Moment hierarchy for a compass-type model on the simplex-decorated diamond lattice, K = (−1, −1, −1)

Spins 1/2 with Pauli matrices σ = (X, Y, Z) sit on the infinite diamond lattice with every site replaced by a fully connected group of sites, one for each of its bonds. Its 3D cell has eight sites (A1 to A8), and A4(1,0,0) is A4 shifted by (1,0,0) cells. Each cell's 16 bonds form three symmetry classes:
class 1, K₁ = −1: x-bonds A1–A2, A1–A5, A2–A7, A3–A4, A3–A8, A4–A6, A5–A7, A6–A8 (making squares)
class 2, K₂ = −1: y-bonds A1–A7, A2–A5, A3–A6, A4–A8 (making dimers)
class 3, K₃ = −1: y-bonds A1–A3, A2–A4(1,0,0), A5–A8(0,1,0), A6–A7(0,0,1) (making dimers)
H = Σ K σᵞᵢσᵞⱼ counts each bond once. Here γ is the bond's own axis. Bound the ground-state energy per site, e.

Bounds and proved ranges are rounded outwards (lower ends down, upper ends up), and a tiny safety margin can shift even round values. Gaps and percentages come from the printed numbers.

Let k₁, k₂, k₃ be the means of ⟨σᵞσᵞ⟩ over each class. Then e = −k₁ − 0.5 k₂ − 0.5 k₃. Squares give a first bound. Products are symmetrized, so that anticommuting strings cancel, and a string outside H is bounded by ±1.
Call A1 site 0 and A2, A5, A7, A3 sites 1 to 4, with T₁ = X₀X₁+X₀X₂, T₂ = Y₀Y₃ and T₃ = Y₀Y₄. For V = −2.8 + T₁ + T₂ + T₃,
  0 ≤ V² = 7.84 − 5.6 T₁ − 5.6 T₂ − 5.6 T₃ + T₁² + 2T₁T₂ + 2T₁T₃ + T₂² + 2T₂T₃ + T₃².
On average T₁ = 2k₁, T₂ = k₂, T₃ = k₃, T₁² ≤ 4, T₁T₂ = 0, T₁T₃ = 0, T₂² = 1, T₂T₃ ≤ 1 and T₃² = 1, so −11.2 k₁ − 5.6 k₂ − 5.6 k₃ ≥ −15.84.
Multiplying by 5/56 gives e ≥ −1.4143.

Any state bounds e from above. These repeat a unit along the given cell vectors, perhaps with commuting or disjoint gates on top, so that interval arithmetic can evaluate them on the infinite lattice.
optimized unit | repeated by | e ≤
eight unentangled spins | (1,0,0) (0,1,0) (0,0,1) | −1 + 10⁻⁶
eight spins with 16 commuting gates exp(−iθSᶻSᶻ), one a bond, in local axes | (1,0,0) (0,1,0) (0,0,1) | −1.1211
one 16-site cluster | (1,0,0) (0,1,2) (0,1,0) | −1.1707
one 16-site cluster joined by four 4-site gates | (1,1,1) (1,−1,0) (0,0,1) | −1.1803

The matrix ⟨P†Q⟩ over any list of operators is positive semidefinite in every state. A ground state averaged over symmetries keeps its energy, so entries can be equated under translations and 16 point operations, and many vanish or coincide by spin symmetries and time reversal. Optimizing over the remaining entries, or moments, is a semidefinite program, whose dual certificate is verified in interval arithmetic. The list is centred on A1, with 1 included, and reach is the sum of an operator's sites' distances from the centre, in bonds. For example, with A1, A2, A7, A3 as sites 0 to 3, the matrix's real part includes
P \ Q | X₀ | X₁ | iZ₀Y₂ | iZ₀Y₃
X₀ | 1 | k₁ | k₂ | k₃
X₁ | k₁ | 1 | 0 | 0
iZ₀Y₂ | k₂ | 0 | 1 | ⟨Y₂Y₃⟩
iZ₀Y₃ | k₃ | 0 | ⟨Y₂Y₃⟩ | 1

rung | operators added (how many) | moments | e ≥ | relative gap to −1.1803 | uncertified k₁, k₂, k₃ | seconds
1 | X, Y, Z to reach 1 (15); H's own bond strings to reach 1 (4) | 6 | −1.4143 | 20% | 0.71, 0.71, 0.71 | <0.1
2 | X, Y, Z to reach 7 (555); H's own bond strings to reach 10 (127) | 458 | −1.4143 | 20% | 0.71, 0.71, 0.71 | 0.4
3 | other Pauli strings on bonds to reach 8 (512) | 923 | −1.2353 | 4.7% | 0.67, 0.60, 0.53 | 1
4 | products of spins two steps apart to reach 5 (297) | 1178 | −1.2298 | 4.2% | 0.67, 0.59, 0.52 | 2
5 | three-spin products to reach 3 (351) | 1364 | −1.2139 | 2.8% | 0.68, 0.60, 0.48 | 2
6 | H's own bond strings to reach 13 (286); other Pauli strings on bonds to reach 13 (2288); products of spins two steps apart to reach 7 (621); three-spin products to reach 7 (1107) | 4305 | −1.2107 | 2.6% | 0.68, 0.59, 0.46 | 65
Three-spin products live on connected triples.

Starting from rung 5's −1.2139, each group of operators is either dropped or extended by one shell, and the extensions' gains were used to choose rung 6:
operators | e ≥ if dropped | next reach (how many) | moments | e ≥ if extended
X, Y, Z | −1.2162 | not run | – | –
H's own bond strings | −1.2150 | 11 (181) | 1733 | −1.2136
other Pauli strings on bonds | −1.2195 | 9 (800) | 1492 | −1.2132
products of spins two steps apart | −1.2142 | 6 (459) | 1451 | −1.2138
three-spin products | −1.2298 | 4 (513) | 1468 | −1.2136
Dropping three-spin products costs most, 0.0159 or 47% of that rung's gap. Of the extensions that were run, that of other Pauli strings on bonds gains most, 0.0007 or 2.1% of that rung's gap. Adding other Pauli strings on bonds gained 0.179 at first, but only 0.0056 of that is lost by dropping them now.

Rung 6 raises the −1.4143 worked out above to −1.2107, with a separate certificate that isn't printed. So −1.2107 ≤ e ≤ −1.1803, which is 0.1803 to 0.2107 below the unentangled state's −1. Diagonalizing 16 sites with periods (1,1,1) (1,−1,0) (0,0,1) gives an uncertified −1.2394, which the lower bound rules out for the infinite lattice. Minimizing and maximizing a mean under rung 5 and e ≤ −1.1803 bounds it too.
symmetry-averaged mean | rung 6, uncertified | best trial state | proved range
k₁ | 0.682 | 0.826 | 0.361 to 0.898
k₂ | 0.593 | 0.464 | 0.315 to 0.851
k₃ | 0.464 | 0.244 | 0.167 to 0.801

At other values of K₂, rung 5 and a state with commuting gates, its repeating unit and angles chosen afresh for each row, give these bounds, beside the rung's uncertified means:
K₂ | e ≥ | e ≤ | relative gap | k₁ | k₂ | k₃
−1.75 | −1.4994 | −1.4857 | 0.92% | 0.35 | 0.86 | 0.78
−1.5 | −1.3943 | −1.3743 | 1.5% | 0.43 | 0.81 | 0.71
−1.25 | −1.2974 | −1.2665 | 2.4% | 0.54 | 0.73 | 0.61
−0.75 | −1.1483 | −1.0954 | 4.8% | 0.80 | 0.45 | 0.37
−0.5 | −1.1015 | −1.0771 | 2.3% | 0.88 | 0.30 | 0.30
0 | −1.0635 | −1.0624 | 0.10% | 0.93 | 0.00 | 0.26